Glauber dynamics of the Ising model with mixed couplings on the star lattice 3.12.12

Every site of the star lattice 3.12.12 (each site has 2 triangle bonds and 1 linking bond) has a spin + or −. A configuration's weight has a factor 3/2 per triangle bond with equal spins and 1/2 per linking bond with equal spins. At rate 1 each site is redrawn given the rest. Bound the generator's least nonzero decay rate Δ, for all large periodic systems whose sides are multiples of 6 cells.

All bounds and ranges are rounded outwards (lower limits down, upper ones up). The percentage width comes from the printed bounds.

Dobrushin's bound. A one-site difference between two coupled copies heals at rate 1. It spreads to a neighbour no faster than its influence, the total variation by which it changes that neighbour's law. So Δ ≥ 1 − Σ influence. Throughout, outside neighbours are treated as independent, even if shared or adjacent, which only adds cases. A site's law, as one neighbour (the partner) changes, with one row for each value of its odds:
other neighbours | odds +:− without the partner | P(+) if the partner is +, − | influence
triangle bond:
triangle +, linking + | 3:4 | 9/17, 1/3 | 10/51
triangle +, linking − | 3:1 | 9/11, 2/3 | 5/33
triangle −, linking + | 1:3 | 1/3, 2/11 | 5/33
triangle −, linking − | 4:3 | 2/3, 8/17 | 10/51
linking bond:
triangle ++ | 9:4 | 9/17, 9/11 | 54/187
triangle +− | 1:1 | 1/3, 2/3 | 1/3
triangle −− | 4:9 | 2/11, 8/17 | 54/187
Here 1 − (2·10/51 + 1·1/3) gives Δ ≥ 14/51.

Pairs. Minus the generator is a sum H of projectors hₓ = 1 − (conditional average over site x), which commute unless adjacent, so H² ≥ H + Σ{h,h′} over bonds. Also {h,h′} ≥ −c(h + h′), with c the two sites' maximal correlation given the rest. The largest distinct values:
bond | their odds without each other | joint weights | c²
triangle | 3:4, 3:4 | [[9,8], [8,16]] | 80²/(17·24·17·24) = 100/2601
linking | 1:1, 1:1 | [[1,2], [2,1]] | 3²/(3·3·3·3) = 1/9
So the largest c on each bond equals the largest influence, and this gains nothing on Dobrushin.

The coefficient of h may depend on the other sites, which h leaves alone. An exact check shows {h,h′} + ah + a′h′ ≥ 0 with these a, listed by the site's odds without its partner, for partner +, −:
linking bond: 9:4 → 0.29, 0.32; 1:1 → 0.34, 0.34; 4:9 → 0.32, 0.29
triangle bond: 3:4 → 0.2, 0.2; 4:3 → 0.2, 0.2; 3:1 → 0.19, 0.15; 1:3 → 0.15, 0.19
Over its bonds, a site's a add up to 0.29 + 2·0.2 = 0.69 amid triangle ++, linking +; 0.32 + 2·0.19 = 0.7 amid triangle ++, linking −; 0.34 + 0.2 + 0.15 = 0.69 amid triangle +−, linking +; 0.34 + 0.2 + 0.15 = 0.69 amid triangle +−, linking −; 0.32 + 2·0.19 = 0.7 amid triangle −−, linking +; 0.29 + 2·0.2 = 0.69 amid triangle −−, linking −. The largest possible sum is 0.7, so Δ ≥ 0.3.

Clusters. A semidefinite program shares the products in H² among the bonds and the connected sets of k sites, so that each set's Σb{h,h′} + Σah is ≥ 0 for every boundary. Then Δ ≥ 1 − Σa, summed over the sets that contain a site.
k | shapes | boundary cases | Δ ≥ (each a constant) | Δ ≥ (each a depends on the neighbours) | unknowns in the latter | seconds
2 | 2 | 16 | 0.274 | 0.326 | 14 | 0.03
3 | 2 | 44 | 0.325 | 0.3421 | 46 | 0.09
4 | 3 | 82 | 0.335 | 0.3454 | 76 | 0.6
5 | 3 | 148 | 0.3409 | 0.3467 | 125 | 7
Without the positive products of non-neighbours, k = 5 gives 0.3451.

Upper bound. Δ ≤ ⟨H²⟩/⟨H⟩ for any test function. Take Σεₓuₓ, with u = 1, −1 on +, − and ε changing sign across linking bonds only. With dₓ = hₓuₓ, the ratio is 1 + 2Σ_bonds Re(ε*ε′)⟨dd′⟩/Σ_sites |ε|²⟨d²⟩. Each average lies between its extremes over all boundary conditions of a surrounding patch:
patch | ⟨d²⟩ | ⟨dd′⟩ triangle | ⟨dd′⟩ linking | Δ ≤
6 sites (0.01 s) | 0.802 to 0.827 | −0.142 to −0.137 | 0.241 to 0.254 | 0.378
10 sites (0.01 s) | 0.811 to 0.819 | −0.142 to −0.139 | 0.248 to 0.25 | 0.358
14 sites (0.03 s) | 0.814 to 0.816 | −0.1409 to −0.1403 | 0.2487 to 0.2497 | 0.3514
20 sites (0.3 s) | 0.815 to 0.8156 | −0.14071 to −0.14061 | 0.2491 to 0.2494 | 0.3498
Per cell, the last is 1 + (−12·0.14061 − 6·0.2491)/(6·0.8156). So 0.3467 ≤ Δ ≤ 0.3498, a width of 0.89% of the upper bound.